Does a stack of four dielectric layers reflect at every angle up to 45°?

An infinite stack of period 1 has thicknesses d = 0.3, 0.1, 0.4 and 0.2 and permittivities ε = 20, 16, 5 and 2.5. Let ν be the period over the vacuum wavelength, and λ = (2πν)². Light that has angle θ in vacuum obeys −(p u′)′ = λ w u, with p = 1 and w = ε − sin²θ for TE waves, or p = 1/ε and w = 1 − sin²θ/ε for TM waves. The first gap runs from ν₁ to ν₂. Is any frequency in it for both polarizations and all θ ≤ 45°?

Bounds are rounded outwards (lower ones down, upper ones up). Percentages come from the printed numbers.

As θ grows w falls, so by min–max every edge rises, and only ν₂ at 0° and ν₁ at 45° matter. At 0° the two polarizations have the same bands, so start there with TE. The edges are the two lowest antiperiodic eigenvalues λⱼ = 1/xⱼ, and by Hadamard's theorem the period's transfer matrix has (2 + tr T)/4 = Π(1 − λxⱼ). A layer with r = d/p, m = wd and φ² = λrm multiplies (u, pu′) by [[cos φ, r sin φ/φ], [−λm sin φ/φ, cos φ]]. The running product T is a power series with exact rational coefficients, shown here cut short and rounded:

through layer | r | m | T₁₁ | T₁₂ | T₂₁ | T₂₂
1 | 0.3 | 6 | 1 − 0.9λ + 0.135λ² | 0.3 − 0.09λ | −6λ + 1.8λ² | 1 − 0.9λ + 0.135λ²
2 | 0.1 | 1.6 | 1 − 1.58λ + 0.40407λ² | 0.4 − 0.20667λ | −7.6λ + 3.7627λ² | 1 − 1.46λ + 0.36487λ²
3 | 0.4 | 2 | 1 − 5.02λ + 2.9731λ² | 0.8 − 1.004λ | −9.6λ + 10.229λ² | 1 − 2.66λ + 1.4955λ²
4 | 0.2 | 0.5 | 1 − 6.99λ + 5.3024λ² | 1 − 1.5793λ | −10.1λ + 13.228λ² | 1 − 3.11λ + 2.1376λ²

The full, unrounded product has
(2 + tr T)/4 ≈ 1 − 2.525 λ + 1.860008 λ² − 0.5454340 λ³ + 0.08542342 λ⁴ − 0.008305841 λ⁵ + …

The xⱼ are the Green's operator's eigenvalues, all positive, and Newton's identities give its traces sₙ = Σ xⱼⁿ:
s₁ = Σr Σm/4 = 1×10.1/4 = 2.525
s₂ ≈ 2.525 s₁ − 1.860008 × 2 ≈ 2.655609
s₃ ≈ 2.525 s₂ − 1.860008 s₁ + 0.5454340 × 3 ≈ 3.645195
s₄ ≈ 2.525 s₃ − 1.860008 s₂ + 0.5454340 s₁ − 0.08542342 × 4 ≈ 5.300191
s₅ ≈ 2.525 s₄ − 1.860008 s₃ + 0.5454340 s₂ − 0.08542342 s₁ + 0.008305841 × 5 ≈ 7.877185

Since x₁ ≤ s₁, ν₁ ≥ 0.100 (Lyapunov, Krein). The ratio sₙ/sₙ₋₁ bounds x₁ from below, being a weighted mean of the xⱼ. Likewise the roots of (s₃ − xs₂)(s₅ − xs₄) = (s₄ − xs₃)² are Ritz values, and bound x₁ and x₂ from below. From these s₂ to s₅, x² − 2.02909x + 0.789363 ≈ 0, so x₁ ≥ 1.5043 and x₂ ≥ 0.524. Each leaves less of s₅ for the other: x₁⁵ + x₂⁵ ≤ s₅, with x₂ ≤ x₁, gives x₁ ≤ 1.5096 and x₂ ≤ 0.705. The exact traces confirm all four. Without rounding, in terms of ν = 1/(2π√x), and ending at other traces, against a true gap of about 0.07638 (uncertified, from the roots of 2 + tr T):

last trace | ν₁ | ν₂ | share of the gap proved
1 | ≥ 0.100 | ≥ 0.141 | none
2 | [0.124, 0.156] | ≥ 0.148 | none
3 | [0.1282, 0.1359] | ≥ 0.157 | 27.6%
4 | [0.1292, 0.1312] | [0.169, 0.320] | 49.5%
5 | [0.12953, 0.12977] | [0.189, 0.220] | 77.5%
6 | [0.129594, 0.129612] | [0.2017, 0.2082] | 94.4%
7 | [0.1295991, 0.1296004] | [0.2051, 0.2064] | 98.8%
8 | [0.1295995, 0.1295997] | [0.20582, 0.20605] | 99.8%
9 | [0.1295995, 0.1295996] | [0.205951, 0.205993] | 99.96%

For TM at 45°:

through layer | r | m | T₁₁ | T₁₂ | T₂₁ | T₂₂
1 | 6 | 0.2925 | 1 − 0.8775λ + 0.12833λ² | 6 − 1.755λ | −0.2925λ + 0.085556λ² | 1 − 0.8775λ + 0.12833λ²
2 | 1.6 | 0.096875 | 1 − 1.423λ + 0.34632λ² | 7.6 − 3.6653λ | −0.389375λ + 0.19574λ² | 1 − 1.5363λ + 0.38237λ²
3 | 2 | 0.36 | 1 − 2.5618λ + 1.3651λ² | 9.6 − 9.7138λ | −0.749375λ + 0.89139λ² | 1 − 4.6323λ + 2.6049λ²
4 | 0.5 | 0.16 | 1 − 2.9764λ + 1.9186λ² | 10.1 − 12.421λ | −0.909375λ + 1.3334λ² | 1 − 6.2083λ + 4.3651λ²

The full, unrounded product has
(2 + tr T)/4 ≈ 1 − 2.29617 λ + 1.57092 λ² − 0.428215 λ³ + 0.0624080 λ⁴ − 0.00565032 λ⁵ + …

s₁ = Σr Σm/4 = 10.1×0.909375/4 = 2.296171875
s₂ ≈ 2.29617 s₁ − 1.57092 × 2 ≈ 2.13056
s₃ ≈ 2.29617 s₂ − 1.57092 s₁ + 0.428215 × 3 ≈ 2.56967
s₄ ≈ 2.29617 s₃ − 1.57092 s₂ + 0.428215 s₁ − 0.0624080 × 4 ≈ 3.28708
s₅ ≈ 2.29617 s₄ − 1.57092 s₃ + 0.428215 s₂ − 0.0624080 s₁ + 0.00565032 × 5 ≈ 4.30824

From these s₂ to s₅, x² − 1.8301x + 0.66446 ≈ 0, so x₁ ≥ 1.3308 and x₂ ≥ 0.499. Then x₁ ≤ 1.3374 and x₂ ≤ 0.670. The exact traces confirm all four. Without rounding, in terms of ν = 1/(2π√x), and ending at other traces, against a true gap of about 0.07290:

last trace | ν₁ | ν₂ | share of the gap proved
1 | ≥ 0.105 | ≥ 0.148 | none
2 | [0.131, 0.166] | ≥ 0.156 | none
3 | [0.1359, 0.1450] | ≥ 0.164 | 26.1%
4 | [0.1371, 0.1398] | [0.175, 0.335] | 48.3%
5 | [0.13762, 0.13797] | [0.194, 0.226] | 76.9%
6 | [0.137714, 0.137741] | [0.2066, 0.2129] | 94.5%
7 | [0.1377218, 0.1377238] | [0.2098, 0.2110] | 98.9%
8 | [0.1377223, 0.1377226] | [0.21049, 0.21069] | 99.8%
9 | [0.1377224, 0.1377225] | [0.210598, 0.210633] | 99.97%

So ν₁ at 45° lies in [0.1377224, 0.1377225] for TM, and nine traces likewise put it in [0.13178, 0.13179] for TE, against [0.205951, 0.205993] for ν₂ at 0°. Hence 0.1377225 < ν < 0.205951 is in the gap throughout, which is 89% of the gap proved at 0°.